Ground-state bootstrap of a Kerr oscillator

A bosonic mode a has, with no cut-off on the number of quanta,
  H = a†²a² + 0.5(a†²a + a†a²) + 0.1(a†³a + a†a³).
Bound its lowest eigenvalue E₀ on both sides.

Bounds, including derived ones, are rounded outwards (lower ones down, upper ones up). Widths and growth factors come from the printed numbers, and keep two significant digits.

Means are taken in a ground state, averaged over complex conjugation, so they are real. The equation of motion is
  [a, H] = 0.3a†²a + 2a†a² + 0.1a³ + a†a + 0.5a²
For y(m, n) = ⟨a†ᵐaⁿ⟩, stationarity is the recursion
  0.1(m − 3n) y(m + 2, n) + 2(m − n) y(m + 1, n + 1) + 0.1(3m − n) y(m, n + 2) + 0.5(m − 2n) y(m + 1, n) + 0.5(2m − n) y(m, n + 1) − 0.3n(n − 1) y(m + 1, n − 1) + (m − n)(m + n − 1) y(m, n) + 0.3m(m − 1) y(m − 1, n + 1) − 0.5n(n − 1) y(m, n − 1) + 0.5m(m − 1) y(m − 1, n) − 0.1n(n − 2)(n − 1) y(m, n − 2) + 0.1m(m − 2)(m − 1) y(m − 2, n) = 0
Some of its first cases, as ⟨[O, H]⟩ = 0, are
  O = a: 0.1⟨a³⟩ + 2.3⟨a†a²⟩ + 0.5⟨a²⟩ + ⟨a†a⟩ = 0
  O = a²: 0.2⟨a⁴⟩ + 4⟨a†a³⟩ + 0.6⟨a†²a²⟩ + ⟨a³⟩ + 2⟨a†a²⟩ + 2⟨a²⟩ + 0.6⟨a†a⟩ + ⟨a⟩ = 0
  O = a†a²: −0.1⟨a†a⁴⟩ + 2.5⟨a†²a³⟩ + 1.5⟨a†²a²⟩ + 2.6⟨a†a²⟩ + ⟨a†a⟩ = 0
  O = a³: 0.3⟨a⁵⟩ + 6⟨a†a⁴⟩ + 0.9⟨a†²a³⟩ + 1.5⟨a⁴⟩ + 3⟨a†a³⟩ + 6⟨a³⟩ + 1.8⟨a†a²⟩ + 3⟨a²⟩ + 0.6⟨a⟩ = 0
No operator lowers the ground energy, so ⟨O†[H, O]⟩ ≥ 0:
  O = a: −0.4⟨a†a³⟩ − 2⟨a†²a²⟩ − 1.5⟨a†a²⟩ ≥ 0
  O = a†: 0.4⟨a†a³⟩ + 2⟨a†²a²⟩ + 1.5⟨a†a²⟩ + 0.6⟨a²⟩ + 4⟨a†a⟩ + 2⟨a⟩ ≥ 0
  O = a†a: −0.4⟨a†a³⟩ − 0.5⟨a†a²⟩ ≥ 0
  O = a²: −0.8⟨a†²a⁴⟩ − 4⟨a†³a³⟩ − 3⟨a†²a³⟩ − 0.6⟨a†a³⟩ − 2⟨a†²a²⟩ − ⟨a†a²⟩ ≥ 0
  O = a†²: 0.8⟨a†²a⁴⟩ + 4⟨a†³a³⟩ + 3⟨a†²a³⟩ + 4.6⟨a†a³⟩ + 26⟨a†²a²⟩ + 15⟨a†a²⟩ + 4.8⟨a²⟩ + 32⟨a†a⟩ + 12⟨a⟩ + 4 ≥ 0

For a short certificate, H equals −0.248 + v†Gv, where the positive pivots of G's Gaussian elimination show that it is a sum of squares:
  v = (a², a†a, a, a†, 1), G = [0.7619, 0.1, 0.3946, 0, 0.0001; 0.1, 0.2381, 0.05146, 0.05394, −0.228; 0.3946, 0.05146, 0.20477, −0.0001, 0.00063; 0, 0.05394, −0.0001, 0.01313, −0.05457; 0.0001, −0.228, 0.00063, −0.05457, 0.23487], pivots ≈ 0.76, 0.22, 4.0×10⁻⁴, 2.0×10⁻⁴, 0.0036
So E₀ ≥ −0.248.

By themselves, squares O†O with O above degree 2 add nothing, since their leading terms can't cancel. They count in the rows that impose both ⟨O†O⟩ ≥ 0 and ⟨O†[H, O]⟩ ≥ 0. The table has the least and greatest ⟨H⟩ that the constraints allow, for all O up to a degree, from exactly checked semidefinite duals. The width between them is relative to 0.182, the best upper bound's gain over the best coherent state, whose energy is about −0.061.

constraints | free moments | lower | upper | width | seconds
squares only | 8 | −0.24274 | none | — | 0.01
both, degree 2 | 9 | −0.24274 | −0.004 | 1.3 | 0.03
both, degree 3 | 12 | −0.24250221 | −0.2334 | 0.050 | 0.05
both, degree 4 | 15 | −0.242501669 | −0.242501667 | 1.1×10⁻⁸ | 0.1

A trial state with 70 oscillator states gives E₀ ≤ −0.242501668. With constraints left out at degree 3, each bound's distance from the opposite end of the best interval, [−0.242501669, −0.242501668], grows by the factor in brackets:

restriction | lower | upper
O above degree 2 only annihilates | −0.24270 (×370) | −0.023 (×24)
O above degree 2 has at most one creation operator | −0.24261 (×200) | −0.024 (×24)
⟨O†[H, O]⟩ ≥ 0 only to degree 2, stationarity kept | −0.2425030 (×2.5) | −0.024 (×24)
⟨O†O⟩ only to degree 2 | −0.24274 (×440) | −0.146 (×11)

With ⟨H⟩ at most the trial state's energy, the constraints bound other means, beside uncertified values.

mean of | certified at degree 3 | an optimum with squares only
a†a | [1.12267, 1.12269] | 1.12
a†²a² | [0.25220, 0.25222] | 0.25
a† + a | [−0.96883, −0.96879] | −0.97
a†² + a² | [0.23322, 0.23324] | 0.23

The best coherent state, rounded to a = −0.6, gives E₀ ≤ −0.060. On the Fock states |1⟩, |2⟩, |3⟩,
  H = [0, 0.5√2, 0.1√6; 0.5√2, 2, √3; 0.1√6, √3, 6],
and the vector (1, −0.36, 0.06) gives E₀ ≤ −0.24157. The ratio ⟨a†²a²⟩/⟨a†a⟩² is in [0.2000, 0.2002], so the number distribution is narrower than Poisson's.